Three bosons in a box with a barrier, in one dimension

Three bosons (ħ = m = 1) move in the continuum between hard walls at x = ±8, in the potential v(x) = 2χ[−0.25, 0.25], where χ is 1 on its interval and 0 elsewhere. They have the softened dipolar repulsion w(r) = 1/(r² + 0.5625)^(3/2). E is the lowest level, and E′ the second level.

Bounds, including those on one-particle levels and Onsager's cost, are rounded outwards (lower ones down, upper ones up). Gaps come from the printed numbers.

The lowest one-particle levels are:
orbital | free wavenumber | energy to first order in v | certified at least
1 | (1/16)π | 0.019 + 0.125 | 0.063
2 | (1/8)π | 0.077 + 0.0004 | 0.077
3 | (3/16)π | 0.173 + 0.124 | 0.257
4 | (1/4)π | 0.308 + 0.002 | 0.309
5 | (5/16)π | 0.482 + 0.123 | 0.588
Dropping w gives E ≥ 3 × 0.063 = 0.189.

Onsager: w is positive definite, so the three particles with countercharges 0.2, 0.2 and 0.2 at −5, 0 and 5 have energy ≥ 0, self-terms included. In place of their repulsion, v gains 0.2w(|x + 5|) + 0.2w(|x|) + 0.2w(|x − 5|), at a cost of ½(3 + 0.2² + 0.2² + 0.2²)w(0) + 0.08w(5) + 0.04w(10) ≤ 3.699. The new levels give E ≥ 3 × 0.173 − 3.699 = −3.180, worse than dropping w.

A preliminary trial state gives E ≤ 0.46. Bazley's inequality w ≥ P[P(w + c)⁻¹P]⁻¹P − c holds for any projection P and shift c > 0. If P keeps the orbital products with energy under the cutoff 0.46 + 3c, all others stay at or above 0.46, and a finite matrix gives the bound. Projected singly, the pairs in the orbitals (1,1,1), even or odd under exchange, would trade means for harmonic means:
pair | number | ⟨w⟩ | 1/⟨1/(w + 0.1)⟩ − 0.1
(1,1) even | 3 | 0.287 | 0.048
First order is about 0.189 + 3 × 0.287 ≈ 1.050. The cutoff 0.76 keeps 19 states and gives 0.395. The best trial state's main configurations in the first eight orbitals have these uncertified weights.
orbitals | energy | in that matrix's lowest state | in the best trial state
(1,1,1) | 3 × 0.063 = 0.189 | 0.6663 | 0.5169
(1,2,2) | 0.063 + 2 × 0.077 = 0.217 | 0.2089 | 0.1720
(2,3,4) | 0.077 + 0.257 + 0.309 = 0.643 | 0.0419 | 0.0895
(1,3,3) | 0.063 + 2 × 0.257 = 0.577 | 0.0308 | 0.0592
(2,2,5) | 2 × 0.077 + 0.588 = 0.742 | 0.0089 | 0.0445
(1,4,4) | 0.063 + 2 × 0.309 = 0.681 | 0.0192 | 0.0404
(1,1,5) | 2 × 0.063 + 0.588 = 0.714 | 0.0074 | 0.0374
all others | – | 0.0166 | 0.0401

Rayleigh–Ritz gives upper bounds, and gaps are relative to w's effect, 0.260.
c | cutoff | states | lower | upper | gap | time
0.1 | 0.76 | 19 | 0.395 | 0.473 | 30% | 30 ms
0.3 | 1.36 | 46 | 0.429 | 0.460 | 12% | 30 ms
0.7 | 2.56 | 131 | 0.4452 | 0.4506 | 2.1% | 30 ms
1.5 | 4.96 | 357 | 0.4481 | 0.4495 | 0.54% | 70 ms
3 | 9.46 | 956 | 0.44888 | 0.44912 | 0.092% | 0.43 s
So 0.44888 ≤ E ≤ 0.44912. The trial state has ⟨Σw⟩ ≈ 0.103 and largest natural occupations 1.973, 0.579, 0.246, 0.156.

The same method encloses the other states.
state | bound without w | main orbitals and weight | lower | upper | minus E
second level | 0.203 | (2,2,2), 49% | 0.50415 | 0.50437 | [0.05503, 0.05549]
third level | 0.217 | (1,2,4), 31% | 0.68890 | 0.68916 | [0.23978, 0.24028]

Other repulsions give:
w | E | E′ − E
0.1/(r² + 0.5625)^(3/2) | [0.24866, 0.24889] | [0.03116, 0.03163]
0.25/(r² + 0.5625)^(3/2) | [0.30967, 0.31039] | [0.03727, 0.03875]
0.5/(r² + 0.5625)^(3/2) | [0.37644, 0.37743] | [0.04507, 0.04726]
1.5/(r² + 0.5625)^(3/2) | [0.49094, 0.49120] | [0.06001, 0.06054]